Do 5dσ and 5fσ cross in OB¹²⁺?

An electron in ℝ³ has H = −½Δ − 8/r_A − 5/r_B in atomic units, with A and B fixed R apart. In ξ = (r_A+r_B)/R and η = (r_B−r_A)/R, the level 5dσ has axial angular momentum m = 0, 2 nodes in ξ and 2 nodes in η, and 5fσ has m = 0, one node in ξ and 3 nodes in η (the names are those of the united atom). Are their energies E(R) ever equal?

Bounds are rounded outwards (lower ones down, upper ones up). The column "apart by at least" and the percentage come from the printed bounds.

5dσ starts from charge 13's 5d as −169/50 − 1.030R². 3sσ, 4pσ and 5dσ never cross, so at large R they end at −32/9 (n = 3 on A), −2 (n = 4 on A) and −25/18 (n = 3 on B), 5dσ with parabolic numbers n₁ = 2, n₂ = 0. There it is about −25/18 − 8/R + 72/(5R²).
5fσ starts from charge 13's 5f as −169/50 − 0.3434R². 2sσ, 3pσ, 4dσ and 5fσ never cross, so at large R they end at −8 (n = 2 on A), −32/9 (n = 3 on A), −25/8 (n = 2 on B) and −2 (n = 4 on A), 5fσ with parabolic numbers n₁ = 1, n₂ = 2. There it is about −2 − 5/R − 15/(4R²).
These series put 5dσ lower at small R and 5fσ lower at large R.

With E = −2p²/R², 2r_Ar_B(H−E) is the sum of X = −∂(ξ²−1)∂ + p²(ξ²−1) − 13Rξ on ξ > 1 and Y = −∂(1−η²)∂ + p²(1−η²) − 3Rη on |η| < 1. 5dσ pairs X's third eigenvalue α with Y's third β, and 5fσ the second with the fourth. As α + β grows with p and vanishes at the level, a level is above a trial energy exactly when its α + β > 0 there. On Laguerre and Legendre series, X and Y are diagonal plus a sum of squares. Dropping the squares beyond a cut gives exact floors under α and β, and zeroing the coefficients beyond it gives ceilings.
At R = 0.8 and p = 1.1, 5dσ has α ≤ −7.1 and β ≤ 6.8, so α + β ≤ −0.3; 5fσ has α ≥ −12.4 and β ≥ 12.6, so α + β ≥ 0.2. So 5dσ < −2(1.1/0.8)² < 5fσ.
At R = 1.3 and p = 1.85, 5dσ has α ≥ −6.8 and β ≥ 7.9, so α + β ≥ 1.1; 5fσ has α ≤ −14.4 and β ≤ 13.9, so α + β ≤ −0.5. So 5fσ < −2(1.85/1.3)² < 5dσ.
Hence they cross between 0.8 and 1.3. At 1.3, cuts at N Laguerre and L Legendre terms give:
N | L | 5fσ | 5dσ | apart by at least | time
4 | 5 | [−4.57, −4.19] | [−3.85, −3.80] | 0.34 | 10 ms
4 | 7 | [−4.229, −4.225] | [−3.824, −3.805] | 0.401 | 10 ms

Bisecting [0.8, 1.3], with cuts that enclose each level to 1/30 of their difference before rounding:
R | 5dσ | 5fσ | lower | N, L (each the larger of the two levels')
1 | [−3.9139, −3.9137] | [−3.9092, −3.9090] | 5dσ | 5, 8
1.2 | [−3.86, −3.85] | [−4.15, −4.13] | 5fσ | 5, 7
1.1 | [−3.89, −3.88] | [−4.04, −4.02] | 5fσ | 5, 7
1.05 | [−3.903, −3.902] | [−3.972, −3.970] | 5fσ | 5, 7
1.02 | [−3.911, −3.909] | [−3.935, −3.933] | 5fσ | 5, 7
1.01 | [−3.9118, −3.9116] | [−3.9215, −3.9214] | 5fσ | 5, 8
1.005 | [−3.9128, −3.9127] | [−3.9153, −3.9152] | 5fσ | 6, 8
1.002 | [−3.9135, −3.9133] | [−3.9116, −3.9115] | 5dσ | 6, 8
A crossing lies in [1.002, 1.005], a range of 0.30%. The product RE falls as R grows, by the virial theorem, so the energy there is between 1.005×(−3.9128)/1.002 ≥ −3.925 and 1.002×(−3.9134)/1.005 ≤ −3.901, using long cuts for 5dσ's floor at 1.005 and its ceiling at 1.002.

There, uncertified, 5dσ has kinetic energy 3.70, ⟨ξ⟩ = 2.44 and ⟨η⟩ = −0.12 in its eigenfunctions of X and Y, and 5fσ has 5.15, 2.19 and −0.06, so the slopes differ by 1.45/1.00 ≈ 1.5. Both have m = 0, yet the non-crossing rule fails, because α is a further conserved quantity: about −7.13 for 5dσ and −13.1 for 5fσ.

Since RE falls, on a stretch [x, y] the difference 5dσ − 5fσ is at least (y × 5dσ's floor at y − x × 5fσ's ceiling at x)/y:
on [1.95, 2.5], (1.95×4.37 − 2.5×3.32)/2.5 ≥ 0.0886;
on [1.64, 1.95], (1.64×4.37 − 1.95×3.55)/1.95 ≥ 0.125;
on [1.45, 1.64], (1.45×4.31 − 1.64×3.68)/1.64 ≥ 0.130;
on [1.32, 1.45], (1.32×4.24 − 1.45×3.76)/1.45 ≥ 0.0998;
on [1.3, 1.32], (1.3×4.22 − 1.32×3.82)/1.32 ≥ 0.336.
That excludes a crossing from 1.3 to 2.5.